Magnetization curves of an Ising model on the square-kagome lattice, with J₁, J₂, J₃ and J₅

The infinite square-kagome lattice has sites (−1,−1), (1,−1), (−1,1), (1,1) of type A and (3,0), (0,3) of type B, repeated with periods (6,0) and (0,6), with metric R² = x² + y². Each site has a spin σ = ±1, and H = Σ J σᵢσⱼ, counting each pair once, with couplings labelled by symmetry class.

class | R² | example | pairs per site
1 | 4 | (−1,1) to (1,1), A–A | 2/3
2 | 5 | (1,1) to (3,0), A–B | 4/3
3 | 8 | (−1,−1) to (1,1), A–A | 1/3
5 | 17 | (1,1) to (−3,0), A–B | 4/3

Bound the least energy per site E₀ at each magnetization M from 0 to 1, for (J₁, J₂, J₃, J₅) = (5, 2, −2, 1), (3, 1, 1, 1), (3, −1, 2, 2), (20, 12, 13, 3) and (12, 3, 10, 9).

With spatial averages M = ⟨σ⟩ and C = ⟨σᵢσⱼ⟩, the energy per site is E = (2/3)J₁C₁ + (4/3)J₂C₂ + (1/3)J₃C₃ + (4/3)J₅C₅. An inequality that holds in every state of a small cluster can be averaged over all the cluster's symmetry images. That makes it a linear constraint on these moments in any configuration, periodic or not. Below, a, b, c, … are the values on a cluster's sites, in order, and brackets give the classes of their pairs. Coexisting domains of two structures attain the chord between their points (M, E). Kanamori's method proves a chord to be E₀ by writing E minus the chord as a sum of nonnegative terms. Overall M = (2M_A + M_B)/3.

For (5, 2, −2, 1), E = (10/3)C₁ + (8/3)C₂ − (2/3)C₃ + (4/3)C₅. A search of periodic cells suggests these structures, with moments (M_A, M_B, C₁, C₂, C₃, C₅):
I: σ = +1 only where x + y ≡ 1, 2 mod 3 (6-site cell); (0, −1, −1, 0, 1, 0); M = −1/3, E = −4
II: σ = −1 only where x − y ≡ 1, 2 mod 3 (6-site cell); (0, 1, −1, 0, 1, 0); M = 1/3, E = −4
III: σ = +1 everywhere; (1, 1, 1, 1, 1, 1); M = 1, E = 20/3

On the triangle a (−1,−1), b (3,0), c (1,1) [types ABA; bc in class 2; ac in 3; ab in 5], ⟨(a+b−c)²⟩ = 3 − 2C₂ − 2C₃ + 2C₅ ≥ 1, as the sum is odd, so L₁ = 1 − C₂ − C₃ + C₅ ≥ 0.
On the triangle a (1,−1), b (3,0), c (1,1) [types ABA; ac in 1; ab, bc in 2], (a+b+c)² ≥ 1 gives L₂ = 1 + C₁ + 2C₂ ≥ 0.
On (1,−1), (−1,1), (1,1) [types AAA; ac, bc in 1; ab in 3], (a+b+c)² ≥ 1 gives L₃ = 1 + 2C₁ + C₃ ≥ 0.
Chord I–II is exact, as E + 4 = (4/3)L₁ + 2L₂ + (2/3)L₃ ≥ 0.
On (−1,1), (1,1) [types AA; in class 1], L₄ = ⟨(1−a)(1−b)⟩ = 1 − 2M_A + C₁ ≥ 0.
On (−3,0), (1,1) [types BA; in class 5], L₅ = ⟨(1−a)(1−b)⟩ = 1 − M_A − M_B + C₅ ≥ 0.
On (3,0), (1,1) [types BA; in class 2], L₆ = ⟨(1−a)(1−b)⟩ = 1 − M_A − M_B + C₂ ≥ 0.
Chord II–III is exact, as E − (16M − 28/3) = (10/3)L₄ + (4/3)L₅ + (8/3)L₆ + (4/3)(1 − M_B) + (2/3)(1 − C₃) ≥ 0.

So in a field, with energy E − hM, M = 1/3 for 0 < h < 16 and M = 1 for h > 16. A linear program at fixed M also bounds E₀, starting from the range that the one-site moments leave each term alone (Fréchet's inequalities). At the M of II these already give E₀ ≥ −4, which it attains. The L add nothing there.

For (3, 1, 1, 1), E = 2C₁ + (4/3)C₂ + (1/3)C₃ + (4/3)C₅. The candidates are:
I: M = −1/3, E = −5/3
II: M = 1/3, E = −5/3
IV: σ = −1 only where x + y ≡ 1 mod 3 (6-site cell); (1/2, 1, 0, 1/2, 0, 1/2); M = 2/3, E = 4/3
III: M = 1, E = 5

On (1,−1), (−3,0), (1,1) [types ABA; ac in 1; ab, bc in 5], (a+b+c)² ≥ 1 gives L₇ = 1 + C₁ + 2C₅ ≥ 0.
Chord I–II is exact, as E + 5/3 = (2/3)L₂ + (1/3)L₃ + (2/3)L₇ ≥ 0.
On the square a (−1,−1), b (1,−1), c (−1,1), d (1,1) [types AAAA; ab, ac, bd, cd in 1; ad, bc in 3], ⟨(a+b+c+d−1)²⟩ = 5 − 8M_A + 8C₁ + 4C₃ ≥ 1, so L₈ = 1 − 2M_A + 2C₁ + C₃ ≥ 0.
Chord II–IV is exact, as E − (9M − 14/3) = (4/3)L₄ + (4/3)L₅ + (4/3)L₆ + (1/3)L₈ + (1/3)(1 − M_B) ≥ 0.
On (−1,−1), (1,1) [types AA; in class 3], L₉ = ⟨(1−a)(1−b)⟩ = 1 − 2M_A + C₃ ≥ 0.
Chord IV–III is exact, as E − (11M − 6) = 2L₄ + (4/3)L₅ + (4/3)L₆ + (1/3)L₉ + (1 − M_B) ≥ 0.
So M = 1/3 for 0 < h < 9, M = 2/3 for 9 < h < 11 and M = 1 for h > 11.

For (3, −1, 2, 2), E = 2C₁ − (4/3)C₂ + (2/3)C₃ + (8/3)C₅. The candidates are:
V: σ = +1 only at (1,−1), (3,0), (1,1), (5,1), (−1,5), with periods (6,6), (6,−6) (12-site cell); (0, −1/2, 0, 1/2, −1, −1/2); M = −1/6, E = −8/3
VI: σ = −1 only at (1,−1), (3,0), (1,1), (5,1), (−1,5), with periods (6,6), (6,−6) (12-site cell); (0, 1/2, 0, 1/2, −1, −1/2); M = 1/6, E = −8/3
VII: σ = −1 only where x + y ≡ 2, 3, 4 mod 12 (12-site cell); (1/2, 0, 0, 1/2, 0, −1/2); M = 1/3, E = −2
IV: M = 2/3, E = 2/3
III: M = 1, E = 4

On the sites of L₂, (a−b+c)² ≥ 1 gives L₁₀ = 1 + C₁ − 2C₂ ≥ 0.
Chord V–VI is exact, as E + 8/3 = (4/3)L₇ + (2/3)L₁₀ + (2/3)(1 + C₃) ≥ 0.
Chord VI–VII is exact, as E − (4M − 10/3) = (4/3)L₅ + (2/3)L₇ + (1/3)L₈ + (1/3)L₉ + (2/3)L₁₀ ≥ 0.
Chord VII–IV is exact, as E − (8M − 14/3) = (2/3)L₄ + (8/3)L₅ + (1/3)L₈ + (1/3)L₉ + (2/3)L₁₀ ≥ 0.
Chord IV–III is exact, as E − (10M − 6) = (4/3)L₄ + (8/3)L₅ + (2/3)L₉ + (2/3)L₁₀ + (2/3)(1 − M_B) ≥ 0.
So M = 1/6 for 0 < h < 4, M = 1/3 for 4 < h < 8, M = 2/3 for 8 < h < 10 and M = 1 for h > 10. At M = 1/6 the linear program's bound, with Fréchet's inequalities always kept, drops from −8/3 to −28/9 without L₇ and −28/9 without L₁₀. No other single L matters there.

For (20, 12, 13, 3), E = (40/3)C₁ + 16C₂ + (13/3)C₃ + 4C₅. The candidates are:
VIII: σ = +1 only at (0,−3), (−1,1), (1,1), (−1,5), (1,5), with periods (6,6), (6,−6) (12-site cell); (0, −1/2, 0, −1/2, −1, 1/2); M = −1/6, E = −31/3
IX: σ = −1 only at (0,−3), (−1,1), (1,1), (−1,5), (1,5), with periods (6,6), (6,−6) (12-site cell); (0, 1/2, 0, −1/2, −1, 1/2); M = 1/6, E = −31/3
II: M = 1/3, E = −9
IV: M = 2/3, E = 10
III: M = 1, E = 113/3

On the sites of L₁, (a+b+c)² ≥ 1 gives L₁₁ = 1 + C₂ + C₃ + C₅ ≥ 0.
On a (−1,−1), b (1,−1), c (3,0), d (−1,1), e (1,1) [types AABAA; ab, ad, be, de in 1; bc, ce in 2; ae, bd in 3; ac, cd in 5], ⟨(a+b+c+d+e)²⟩ = 5 + 8C₁ + 4C₂ + 4C₃ + 4C₅ ≥ 1, so L₁₂ = 1 + 2C₁ + C₂ + C₃ + C₅ ≥ 0.
Chord VIII–IX is exact, as E + 31/3 = 6L₂ + (1/3)L₁₁ + (11/3)L₁₂ + (1/3)(1 + C₃) ≥ 0.
On a (1,−1), b (3,0), c (−1,1), d (1,1) [types ABAA; ad, cd in 1; ab, bd in 2; ac in 3; bc in 5], ⟨(a+b+c+d−1)²⟩ = 5 − 6M_A − 2M_B + 4C₁ + 4C₂ + 2C₃ + 2C₅ ≥ 1, so L₁₃ = 2 − 3M_A − M_B + 2C₁ + 2C₂ + C₃ + C₅ ≥ 0.
Chord IX–II is exact, as E − (8M − 35/3) = (14/3)L₂ + (5/3)L₆ + (1/3)L₈ + 3L₁₂ + L₁₃ ≥ 0.
On the sites of L₁₂, ⟨(a+b+c+d+e−2)²⟩ = 9 − 16M_A − 4M_B + 8C₁ + 4C₂ + 4C₃ + 4C₅ ≥ 1, so L₁₄ = 2 − 4M_A − M_B + 2C₁ + C₂ + C₃ + C₅ ≥ 0.
Chord II–IV is exact, as E − (57M − 28) = (14/3)L₄ + 3L₅ + 15L₆ + (10/3)L₈ + L₁₄ ≥ 0.
Chord IV–III is exact, as E − (83M − 136/3) = (40/3)L₄ + 4L₅ + 16L₆ + (13/3)L₉ + (23/3)(1 − M_B) ≥ 0.
So M = 1/6 for 0 < h < 8, M = 1/3 for 8 < h < 57, M = 2/3 for 57 < h < 83 and M = 1 for h > 83.

For (12, 3, 10, 9), E = 8C₁ + 4C₂ + (10/3)C₃ + 12C₅. The candidates are:
X: σ = −1 only where x − y ≡ 0, 4 mod 6 (6-site cell); (−1/2, 1, 0, −1/2, 0, −1/2); M = 0, E = −8
VI: M = 1/6, E = −22/3
II: M = 1/3, E = −14/3
IV: M = 2/3, E = 8
III: M = 1, E = 82/3

On a (−1,−1), b (1,−1), c (3,0), d (−1,1), e (1,1), f (0,3) [types AABAAB], add these lines, whose means follow the arrows:
  −2(a + b + d + e) → −8M_A
  −2(c + f) → −4M_B
  2(ab + ad + be + de) → 8C₁
  2(ce + ef) + bc + df → 6C₂
  2(ae + bd) → 4C₃
  3(bf + cd) + 2(ac + af) → 10C₅
Over 2⁶ states the least sum is −8, so L₁₅ = 4 − 4M_A − 2M_B + 4C₁ + 3C₂ + 2C₃ + 5C₅ ≥ 0.
Chord X–VI is exact, as E − (4M − 8) = (10/3)L₇ + L₁₁ + L₁₂ + (2/3)L₁₅ ≥ 0.
On a (1,−1), b (−3,0), c (−1,1), d (1,1) [types ABAA; ad, cd in 1; bc in 2; ac in 3; ab, bd in 5], ⟨(a+b+c+d−1)²⟩ = 5 − 6M_A − 2M_B + 4C₁ + 2C₂ + 2C₃ + 4C₅ ≥ 1, so L₁₆ = 2 − 3M_A − M_B + 2C₁ + C₂ + C₃ + 2C₅ ≥ 0.
Chord VI–II is exact, as E − (16M − 10) = 2L₅ + (4/3)L₇ + (2/3)L₁₅ + 2L₁₆ ≥ 0.
Chord II–IV is exact, as E − (38M − 52/3) = (4/3)L₄ + (26/3)L₅ + (2/3)L₆ + (10/3)L₁₄ ≥ 0.
Chord IV–III is exact, as E − (58M − 92/3) = 8L₄ + 12L₅ + 4L₆ + (10/3)L₉ + (10/3)(1 − M_B) ≥ 0.
So M = 0 for 0 < h < 4, M = 1/6 for 4 < h < 16, M = 1/3 for 16 < h < 38, M = 2/3 for 38 < h < 58 and M = 1 for h > 58. At M = 1/6 the linear program's bound drops from −22/3 to −8 without L₇ and −8 without L₁₅. No other single L matters there.

The searches whose results were kept took 0.08 s, with candidate clusters and inequalities already listed.